Lower bounds from smaller clusters, for charges (−1, −1, +3, −2) of masses (3, 3, 1, 1) in a plane

Four point charges move in a continuous plane, with H = Σ pᵢ²/2mᵢ + Σᵢ<ⱼ qᵢqⱼ/rᵢⱼ and ħ = 1. Particles 1 to 4 have charges −1, −1, +3, −2 and masses 3, 3, 1, 1. E is the bottom of the spectrum, at zero total momentum, with identical particles symmetric in space. Labels such as 13 name groups of particles. Bound E by splitting H.

Bounds are rounded outwards (lower ones down, upper ones up). Gaps, and percentages of them, come from the printed numbers.

If H is split into pieces, E is at least the sum of their ground energies. An attraction −g/r with kinetic energy νk²/2, where the momentum k is conjugate to the separation, has the ground energy −2g²/ν. An isolated pair has ν = 1/mᵢ + 1/mⱼ:
attracting pairs | g | ν | energy alone
13, 23 | 3 | 4/3 | −13.5
34 | 6 | 2 | −36

Drop the repulsions (12, 14, 24) and divide each particle's kinetic energy equally among its attractions. Rounded down, the pairs get ν₁₃ = ν₂₃ = 2/3; ν₃₄ = 4/3, so E ≥ −2[2 × 9/(2/3) + 36/(4/3)] = −108.00. Tuning the shares was found to gain under 1%.

At zero total momentum p₁ can be eliminated, and any combination Σcₙpₙ with cⱼ − cᵢ = 1 (and c₁ = 0) is conjugate to the separation of i and j. A semidefinite program picks
k₁₃ = 0.586p₂ + p₃ + 0.708p₄, ν₁₃ = 0.97
k₂₃ = −0.586p₂ + 0.414p₃ + 0.122p₄, ν₂₃ = 0.97
k₃₄ = −0.327p₃ + 0.673p₄, ν₃₄ = 1.834
To three decimals, Σνk² is 0.666p₂² + 1.332p₃² + 1.331p₄² + 0.666p₂·p₃ + 0.666p₂·p₄ + 0.664p₃·p₄, and twice the kinetic energy is 0.667p₂² + 1.333p₃² + 1.333p₄² + 0.667p₂·p₃ + 0.667p₂·p₄ + 0.667p₃·p₄. Unrounded, the latter minus the former is positive semidefinite. So E ≥ −2[2 × 9/0.97 + 36/1.834] ≥ −76.38.

A triple can also keep part of a repulsion. Each takes a positive part of the kinetic form, which fixes its three ν (rounded here, with their shares of the isolated values; the rest of each is spent in triples that lack that pair). Its energy is at least inf (hφ)/φ for its Hamiltonian h and any φ > 0 (Barta). Here log φ is a polynomial of 255 terms in compactified distances, and Bernstein expansions verify the infimum. With optimized shares:
123: potential −1.05/r₁₃ − 1.05/r₂₃ + 1/r₁₂, with ν₁₃ = 0.4961 (37%), ν₂₃ = 0.4961 (37%), ν₁₂ = 0.1469 (22%). Its pair 13 alone would have −4.445, and the triple is above −5.445.
134 (and likewise 234): potential −1.95/r₁₃ − 3/r₃₄ + 2/r₁₄, with ν₁₃ = 0.7079 (53%), ν₃₄ = 0.9953 (50%), ν₁₄ = 0.4806 (36%). Its pair 34 alone would have −18.08, and the triple is above −19.010.
So E ≥ −5.445 − 2 × 19.010 ≥ −43.47.

From above, 200 correlated Gaussians give E ≤ −41.12, in ball arithmetic. Relative to that energy:
pieces | E ≥ | gap | seconds
pairs, equal shares | −108.00 | 163% | –
pairs, mixed momenta | −76.38 | 86% | 0.03
triples | −43.47 | 5.7% | 120
Thus −43.47 ≤ E ≤ −41.12, from the row for triples. Triples close 93% of the gap that pairs leave.

The rest is uncertified. The triples' own trial energies add up to −42.98, so up to about 21% of their gap comes from bounding them, and the rest from the splitting. With the repulsions dropped, the best triples would give about −74.5. In the Gaussian state the repulsion is 3.03 (12) and 16.4 (14, 24), or 55% of the pairs' gap of 35.26. Each triple's mean in that state exceeds its bound. The last column is the loss, relative to |E|, of the best splitting without that triple and its copies.
triple | mean | excess, over all copies | loss without it
123 | −4.874 | 0.571 | 10%
134 (×2) | −18.123 | 1.774 | 58%

The relaxations' optimal ⟨1/r⟩, beside the Gaussian state's:
pairs | coupling | pairs' optimum | triples' optimum | Gaussians
12 | +1 | dropped | 3.0 | 3.03
13, 23 | −3 | 12.4 | 6.6 | 5.79
14, 24 | +2 | dropped | 3.8 | 4.09
34 | −6 | 13.1 | 11 | 11.2